The low levels of LiHe₂H₃⁹⁺ as an uneven chain

Nuclei 1–6, of charges 1, 3, 2, 2, 1, 1, are fixed on the z axis at 0, 0.6, 1.5, 2.1, 2.7 and 3.6. An electron in ℝ³, at distances r₁, …, r₆ from them, has H = −½Δ − 1/r₁ − 3/r₂ − 2/r₃ − 2/r₄ − 1/r₅ − 1/r₆ in atomic units. Which levels lie below −4.35125, and in what order?

Bounds are rounded outwards (lower ones down, upper ones up). Gaps come from the printed bounds.

The point group is C∞v, and no two sites are equivalent. Sectors with axial angular momentum 0, 1, 2 are σ, π, δ; π is 2-fold. The second level of σ is called 2σ. One s orbital on each of the 6 sites spans 6×σ, and the 18 p orbitals span 6×σ and 6×π.

The table gives the distances Rᵢⱼ and, from their unrounded values, the potential of the other charges Zⱼ and ⟨H⟩ (rounded up) in each nucleus's own 1s orbital.
site | to 1 | to 2 | to 3 | to 4 | to 5 | to 6 | Σ Zⱼ/Rᵢⱼ | 1s energy
1 | 0 | 0.6 | 1.5 | 2.1 | 2.7 | 3.6 | 7.93 | −5.80
2 | 0.6 | 0 | 0.9 | 1.5 | 2.1 | 3 | 6.03 | −10.3
3 | 1.5 | 0.9 | 0 | 0.6 | 1.2 | 2.1 | 8.64 | −9.69
4 | 2.1 | 1.5 | 0.6 | 0 | 0.6 | 1.5 | 8.14 | −9.11
5 | 2.7 | 2.1 | 1.2 | 0.6 | 0 | 0.9 | 7.91 | −6.04
6 | 3.6 | 3 | 2.1 | 1.5 | 0.9 | 0 | 4.67 | −4.60

By Birman–Schwinger, the levels below −(2.95)²/2 are as many as the eigenvalues above 2.95 of Σ ZᵢPᵢₙ/n, where Zᵢ is site i's charge and Pᵢₙ projects on its shell n of Sturmians (hydrogen orbitals with exponent 2.95) in the inner product of −½Δ + 4.35125. Past shell N, replacing 1/n by 0 can only lower that count, and by 1/(N+1) only raise it. The larger count is finite once 10/(N+1) < 2.95, from N = 3 on. Interval arithmetic gives these numbers of levels in each sector, and of states in all:
N | σ | π | others | states | time
2 | ≥2 | ≥0 | ≥0 | ≥2 | 7 ms
3 | 3–8 | 1–3 | 0 | 5–14 | 20 ms
4 | 3–6 | 1–2 | 0 | 5–10 | 30 ms
6 | 5 | 1–2 | 0 | 7–9 | 40 ms
8 | 5 | 2 | 0 | 9 | 80 ms
Once angular momentum 3 has no level, the centrifugal term empties all higher ones. So exactly 9 states, not counting spin, lie below −4.35125.

Moving the exponent from 2.95 until a count changes encloses each level E.
level | N=4 (0.1 s) | N=8 (0.3 s) | N=18 (4.9 s) | functions | last gap/(−E)
1σ | [−11.7, −9.7] | [−11.02, −10.74] | [−10.935, −10.907] | 1026 | 0.3%
2σ | [−10.4, −8.0] | [−9.71, −9.33] | [−9.602, −9.570] | 1026 | 0.3%
3σ | [−7.60, −5.13] | [−6.94, −6.66] | [−6.872, −6.854] | 1026 | 0.3%
4σ | [−5.85, −3.98] | [−5.11, −4.83] | [−5.041, −5.027] | 1026 | 0.3%
5σ | [−5.59, −3.38] | [−4.92, −4.67] | [−4.827, −4.802] | 1026 | 0.5%
1π | [−6.15, −5.21] | [−5.936, −5.876] | [−5.9249, −5.9233] | 918 | 0.03%
2π | [−5.03, −3.53] | [−4.67, −4.54] | [−4.6386, −4.6355] | 918 | 0.07%
Of 10 pairs of levels in different sectors, these columns order 5, 9 and 10. N = 18 proves 1σ < 2σ < 3σ < 1π < 4σ < 5σ < 2π.

The first excitation, to 2σ, costs between 1.30 and 1.37.

With all lengths times 0.5, N = 18 gives 1σ in [−16.8795, −16.8706], 2σ in [−12.485, −12.471], 3σ in [−7.8818, −7.8758], 1π in [−8.14149, −8.14081], 4σ in [−6.143, −6.132], 5σ in [−5.5045, −5.4957] and 2π in [−5.4052, −5.4041]. So on the way 3σ crosses 1π.